Sharing the kinetic energy among the terms of the potential −0.5/r^(3/2) + r

In the continuum in three dimensions, H = −∇² + V(r) (ħ = 1, mass ½), with V(r) = −0.5/r^(3/2) + r. Bound the lowest level E for ℓ = 0, ℓ = 4 and ℓ = 6 by splitting H into two one-term problems. Errors, in brackets, are relative to the kinetic energy.

Bounds are rounded outwards (lower ones down, upper ones up), and the scaled levels ε are rounded down. Errors come from the printed numbers.

Give each term a share x of T = −∇². The lowest level of a sum is at least the sum of the lowest levels, which by scaling are 0.0625ε/x³ for −0.5/r^(3/2) and x^(1/3) ε for r. Each ε is the level for coefficients of unit size. It depends on λ, where the centrifugal term is (λ² − ¼)/r². Validated node counts bound ε from below. The best shares make ⟨T⟩ equal in the pieces' own ground states. Next, λ²/r² can have its own shares y, so that a piece's kinetic part is proportional to x(−d²/dr² − 1/(4r²)) + yλ²/r², and its own λ is λ√(y/x). The best y make the pieces agree on ⟨1/r²⟩ too. Moments are uncertified, as is a piece's slack, which is its energy in the true state minus its lowest level. Errors are measured from the middle of the true level's interval.

For ℓ = 0, λ = 0.5, and the true level has 1.79982 < E < 1.79983, ⟨T⟩ ≈ 1.15 and ⟨1/r²⟩ ≈ 2.08. With ε = −0.29863 and 2.3381, equal shares give −0.1493 + 1.8558, or E ≥ 1.706 (8.2%), and ⟨T⟩ ≈ 0.896 and 1.24. Shares 0.466 and 0.534 give −0.1844 + 1.8969, or E ≥ 1.712 (7.6%), with ⟨T⟩ ≈ 1.19 and 1.18, and ⟨1/r²⟩ ≈ 2.86 and 1.71. With both kinds of share:
term | x | y | own λ | ε | level | ⟨1/r²⟩ | share of slack
−0.5/r^(3/2) | 0.24 | 0.679 | 0.84101 | −0.03806 | −0.1721 | 2.17 | 73%
r | 0.76 | 0.321 | 0.32495 | 2.137 | 1.9502 | 2.17 | 27%
This sums to E ≥ 1.778 (1.9%), so y removes 75% of the error. The radial function exp(−½r/b) has ⟨H⟩ ≈ 0.25/b² − 0.221557/b^(3/2) + 3b. At b = 0.452 that is 1.2237 − 0.7291 + 1.3560, so E ≤ 1.851 (4.5%). The radial function exp(−½(r/b)^1.3) has ⟨H⟩ ≈ 0.588991/b² − 0.397473/b^(3/2) + 1.83394b. At b = 0.716 that is 1.14890 − 0.65605 + 1.31310, so E ≤ 1.8060 (0.54%).

For ℓ = 4, λ = 4.5, and the true level has 5.7204717 < E < 5.7204718, ⟨T⟩ ≈ 1.97 and ⟨1/r²⟩ ≈ 0.0816. With ε = −0.00000809249 and 5.79442, equal shares give −4×10⁻⁶ + 4.599, or E ≥ 4.59 (57%), and ⟨T⟩ ≈ 0.0000243 and 3.07. Shares 0.0296 and 0.9704 give −0.01950 + 5.73667, or E ≥ 5.7171 (0.17%), with ⟨T⟩ ≈ 1.98 and 1.97, and ⟨1/r²⟩ ≈ 0.0906 and 0.0815. With both kinds of share:
term | x | y | own λ | ε | level | ⟨1/r²⟩
−0.5/r^(3/2) | 0.0055 | 0.0328 | 10.989 | −0.0000000495502 | −0.0186139 | 0.0815
r | 0.9945 | 0.9672 | 4.4378 | 5.7496 | 5.7390397 | 0.0816
This sums to E ≥ 5.720425 (0.0024%), so y removes 99% of the error. The radial function r⁴ exp(−½(r/b)^1.7) has ⟨H⟩ ≈ 3.325681/b² − 0.1105477/b^(3/2) + 2.9440272b. At b = 1.3 that is 1.9678586 − 0.0745821 + 3.8272354, so E ≤ 5.720512 (0.0020%).

For ℓ = 6, λ = 6.5, and the true level has 7.1038398 < E < 7.1038399, ⟨T⟩ ≈ 2.41 and ⟨1/r²⟩ ≈ 0.0504. With ε = −0.00000101928 and 7.1559, equal shares give −5×10⁻⁷ + 5.680, or E ≥ 5.67 (59%), and ⟨T⟩ ≈ 3.06×10⁻⁶ and 3.79. Shares 0.0168 and 0.9832 give −0.01344 + 7.11560, or E ≥ 7.1021 (0.072%), with ⟨T⟩ ≈ 2.40 and 2.41, and ⟨1/r²⟩ ≈ 0.0539 and 0.0504. With both kinds of share:
term | x | y | own λ | ε | level | ⟨1/r²⟩
−0.5/r^(3/2) | 0.003 | 0.018 | 15.922 | −0.00000000567648 | −0.0131400 | 0.0507
r | 0.997 | 0.982 | 6.4509 | 7.12409 | 7.1169588 | 0.0504
This sums to E ≥ 7.103818 (0.00091%), so y removes 99% of the error. The radial function r⁶ exp(−½(r/b)^1.7) has ⟨H⟩ ≈ 4.305963/b² − 0.0808623/b^(3/2) + 3.550767b. At b = 1.34 that is 2.398064 − 0.052130 + 4.758028, so E ≤ 7.10397 (0.0054%).